Moment hierarchy for the spin-1/2 XYZ model on the bilayer honeycomb lattice, J = (1, 1), η = 0.8, Δ = 0.2

Spins 1/2 with Pauli matrices X, Y, Z sit on the infinite bilayer honeycomb lattice. Its 2D cell has four sites (A1 to A4), and A2(−1,0) is A2 shifted by (−1,0) cells. Each cell's eight bonds form two symmetry classes:
class 1, J₁ = 1: A1–A2, A1–A2(−1,0), A1–A2(0,−1), A3–A4, A3–A4(1,0), A3–A4(0,1) (in a layer, making separate nets)
class 2, J₂ = 1: A1–A4, A2–A3 (rungs, making dimers)
H = Σ J (XᵢXⱼ + η YᵢYⱼ + Δ ZᵢZⱼ) counts each bond once, with η = 0.8 and Δ = 0.2. Bound the ground-state energy per site, e.

Bounds and proved ranges are rounded outwards (lower ends down, upper ends up). Gaps and percentages come from the printed numbers.

Let x₁, x₂ be the means of ⟨XX⟩ over each class, y₁, y₂ those of ⟨YY⟩ over each class and z₁, z₂ those of ⟨ZZ⟩ over each class. Then e = 1.5 x₁ + 0.5 x₂ + 1.2 y₁ + 0.4 y₂ + 0.3 z₁ + 0.1 z₂. One bond splits into blocks with ZZ = −1 and 1, with levels −2, 1.6, 0, 0.4. Term by term, e ≥ −2 × 2 = −4.0000.

Any state bounds e from above. These repeat a unit along the given cell vectors, perhaps with commuting or disjoint gates on top, so that interval arithmetic can evaluate them on the infinite lattice.
optimized unit | repeated by | e ≤
four unentangled spins | (1,0) (0,1) | −2 + 10⁻⁶
four spins with 8 commuting gates exp(−iθSᶻSᶻ), one a bond, in local axes | (1,0) (0,1) | −2.1581
one 12-site cluster | (1,1) (1,−2) | −2.1283
one 12-site cluster joined by three 4-site gates | (1,1) (1,−2) | −2.1698

The matrix ⟨P†Q⟩ over any list of operators is positive semidefinite in every state. A ground state averaged over symmetries keeps its energy, so entries can be equated under translations and 24 point operations, and many vanish or coincide by spin symmetries and time reversal. Optimizing over the remaining entries, or moments, is a semidefinite program, whose dual certificate is verified in interval arithmetic. The list is centred on A1, with 1 included, and reach is the sum of an operator's sites' distances from the centre, in bonds. For example, with A1, A2, A4, A2(−1,0) as sites 0 to 3, the matrix's real part includes
P \ Q | X₀ | X₁ | X₂ | iZ₀Y₂ | iZ₀Y₃
X₀ | 1 | x₁ | x₂ | y₂ | y₁
X₁ | x₁ | 1 | ⟨X₁X₂⟩ | 0 | 0
X₂ | x₂ | ⟨X₁X₂⟩ | 1 | −z₂ | 0
iZ₀Y₂ | y₂ | 0 | −z₂ | 1 | ⟨Y₂Y₃⟩
iZ₀Y₃ | y₁ | 0 | 0 | ⟨Y₂Y₃⟩ | 1

rung | operators added (how many) | moments | e ≥ | relative gap to −2.1698 | seconds
1 | X, Y, Z to reach 1 (15); H's own bond strings to reach 1 (12) | 12 | −2.3825 | 9.8% | <0.1
2 | X, Y, Z to reach 3 (87); H's own bond strings to reach 5 (120) | 351 | −2.3825 | 9.8% | 0.4
3 | other Pauli strings on bonds to reach 3 (96) | 468 | −2.2149 | 2.1% | 0.6
4 | products of spins two steps apart to reach 2 (135) | 1140 | −2.2040 | 1.6% | 2
5 | three-spin products to reach 2 (162) | 1245 | −2.1928 | 1.1% | 3
6 | X, Y, Z to reach 6 (330); H's own bond strings to reach 7 (228); other Pauli strings on bonds to reach 7 (456); three-spin products to reach 4 (567) | 6411 | −2.1795 | 0.45% | 100
Three-spin products live on connected triples.

Starting from rung 5's −2.1928, each group of operators is either dropped or extended by one shell, and the extensions' gains were used to choose rung 6:
operators | e ≥ if dropped | next reach (how many) | moments | e ≥ if extended
X, Y, Z | −2.2027 | 4 (150) | 1770 | −2.1903
H's own bond strings | −2.1951 | 7 (228) | 1839 | −2.1904
other Pauli strings on bonds | −2.1975 | 5 (240) | 1809 | −2.1881
products of spins two steps apart | −2.2017 | not run | – | –
three-spin products | −2.2040 | 3 (486) | 1590 | −2.1870
Dropping three-spin products costs most, 0.0112 or 49% of that rung's gap. Of the extensions that were run, that of three-spin products gains most, 0.0058 or 25% of that rung's gap. Adding other Pauli strings on bonds gained 0.1676 at first, but only 0.0047 of that is lost by dropping them now.

Rung 6 raises the −4.0000 found by hand to −2.1795, with a separate certificate that isn't printed. So −2.1795 ≤ e ≤ −2.1698, which is 0.1698 to 0.1795 below the unentangled state's −2. Diagonalizing 16 sites with periods (2,−2) (1,1) gives an uncertified −2.1840, which the lower bound rules out for the infinite lattice. Minimizing and maximizing a mean under rung 5 and e ≤ −2.1698 bounds it too.
symmetry-averaged mean | rung 6, uncertified | best trial state | proved range
x₁ | −0.889 | −0.910 | −0.947 to −0.736
x₂ | −0.895 | −0.916 | −0.955 to −0.732
y₁ | −0.202 | −0.172 | not run
y₂ | −0.218 | −0.191 | not run
z₁ | −0.168 | −0.159 | not run
z₂ | −0.176 | −0.165 | −0.322 to −0.054
XX on A1–A3 (2 steps) | 0.858 | not run | 0.670 to 0.931
XX on A1–A1(1,0) (2 steps) | 0.855 | not run | 0.660 to 0.930
XX on A1–A2(1,−1) (3 steps) | −0.855 | not run | −0.935 to −0.644
XX on A1–A4(1,0) (3 steps) | −0.855 | not run | not run
XX on A1–A3(1,−1) (4 steps) | 0.854 | not run | not run

At other values of Δ, rung 5 and a state with commuting gates, its repeating unit and angles chosen afresh for each row, give these bounds, beside some of the rung's uncertified means:
Δ | e ≥ | e ≤ | relative gap | z₁ | z₂ | XX on A1–A3
−0.4 | −2.0344 | −2.0264 | 0.39% | −0.08 | −0.08 | 0.96
−0.2 | −2.0737 | −2.0588 | 0.72% | −0.11 | −0.12 | 0.93
0 | −2.1265 | −2.1030 | 1.1% | −0.15 | −0.15 | 0.88
0.4 | −2.2729 | −2.2230 | 2.2% | −0.22 | −0.23 | 0.77
0.6 | −2.3687 | −2.2965 | 3.1% | −0.26 | −0.27 | 0.71
1 | −2.6478 | −2.4649 | 7.4% | −0.52 | −0.55 | 0.38